Ground-state energy of soft matter in 5 dimensions with the double-Gaussian potential exp(−r²) − 0.25 exp(−3r²)

Identical classical particles lie in 5 dimensions at mean density 1, with the pair energy v(r) = exp(−r²) − 0.25 exp(−3r²). They may coincide. Bound e₀, the infimum of the energy per particle e over all periodic configurations, with any cell and any number of particles in it.

Bounds are rounded outwards (lower ones down, upper ones up). Unless stated otherwise, gaps come from the printed bounds.

Poisson summation gives, for any smooth and rapidly falling radial h,
e = [ĥ(0) − h(0)]/2 + ½ Σ n (v − h)(r) + ½ Σ m ĥ(k),
where n is the mean number of partners at distance r, m ≥ 0 is the Bragg intensity at |k| > 0 (1 for each reciprocal vector of a lattice), and transforms use exp(−2πik·x). The first term is Cohn and Kumar's bound if h ≤ v and ĥ ≥ 0. Numerically v̂(0) = 17.21287, and v̂ dips to −0.014 at k = 0.89, so h = v isn't allowed. The D₅* crystal has its first Bragg shell at 1.231, and putting that at the dip would take (1.231/0.89)⁵ = 5.1 particles per site.

The best trial crystal from a wider scan, and four of its rivals, with each pair on a site costing v(0) = 0.75. Both v and e use the unrounded r, and e covers all shells, with the tail bounded.
crystal | per site | first three r (n) on other sites | v(r) | e, at most
D₅* | 6 | 1.644 (60), 1.838 (192), 2.325 (240) | 0.0670, 0.0341, 0.00450 | 7.8539
D₅* | 7 | 1.695 (70), 1.895 (224), 2.397 (280) | 0.0564, 0.0275, 0.00319 | 7.8592
D₅ | 6 | 1.762 (240), 2.491 (540), 3.051 (1440) | 0.0449, 0.00201, 9.04×10⁻⁵ | 7.8701
A₅⁺² | 6 | 1.683 (120), 1.943 (180), 2.571 (360) | 0.0588, 0.0229, 0.00135 | 7.8727
D₅* | 5 | 1.585 (50), 1.772 (160), 2.241 (200) | 0.0810, 0.0433, 0.00658 | 7.8771

A certificate of degree 3. With x = 0.3πr² and y = πk²/0.3, the transform takes x, x², x³ times e⁻ˣ to 2.5 − y, 8.75 − 7y + y², 39.375 − 47.25y + 13.5y² − y³ times 0.3^(−5/2) e⁻ʸ. So
h = (0.749 + 0.0543x − 0.00687x² − 0.00116x³) e⁻ˣ has
ĥ = 0.3^(−5/2) (0.7789625 + 0.0486y − 0.02253y² + 0.00116y³) e⁻ʸ.
Interval arithmetic proves h ≤ v and ĥ ≥ 0. It's nearly tight at r = 0 (v = 0.7500, h = 0.7490), r = 2.02 (v = 0.01690, h = 0.01689) and k = 1.11 (ĥ = 7.4×10⁻⁶). With ĥ(0) = 15.802 it gives e₀ ≥ 7.52.

Higher degrees, verified in the same way, with the best of five widths. Gaps are relative to the correlation energy, 0.7525, by which the upper bound undercuts the 8.6064 of uncorrelated particles. The shells (uncertified) are the first with a weight over 0.001 in the relaxed optimum, the cheapest n, m ≥ 0 that obey Poisson's formula to that degree. No configuration need have them.
degree | x/πr² | r (n) | k (m) | lower bound | gap | seconds (for that width)
3 | 0.3 | 0 (6.65), 2.021 (602) | 1.112 (2919) | 7.543 | 41% | 0.03
7 | 0.5 | 0 (5.93), 1.863 (346), 2.89 (1820) | 0.859 (50), 1.337 (275) | 7.8026 | 6.8% | 0.05
15 | 0.5 | 0 (5.82), 1.852 (332), 2.818 (1389) | 0.859 (48.7), 1.307 (203) | 7.8090 | 6.0% | 0.08
27 | 0.5 | 0 (5.81), 1.851 (331), 2.81 (1346) | 0.859 (48.6), 1.305 (198) | 7.8094 | 5.9% | 0.1
Degree 41 gave no better verified bound. So 7.8094 ≤ e₀ ≤ 7.8539.

The gap, from unrounded values, shell by shell in the best trial state:
shell | n or m | share of gap
r = 0 | 5 | under 0.1%
r = 1.644 | 60 | 51.2%
r = 1.838 | 192 | 0.3%
k = 0.86 | 40 | under 0.1%
k = 1.217 | 90 | 10.5%
k = 1.49 | 240 | 2.3%
Farther shells supply 35.7%.

The last h also proves e₀ ≥ 8.1844ρ − 0.375 at every density ρ. If no two particles are closer than r₀, h ≤ v is only needed beyond it, and degree 41 gives e ≥ 7.8124 for r₀ = 0.05, e ≥ 7.8211 for r₀ = 0.1 and e ≥ 7.8541 for r₀ = 0.2. So no configuration that keeps all particles 0.2 apart can reach e₀.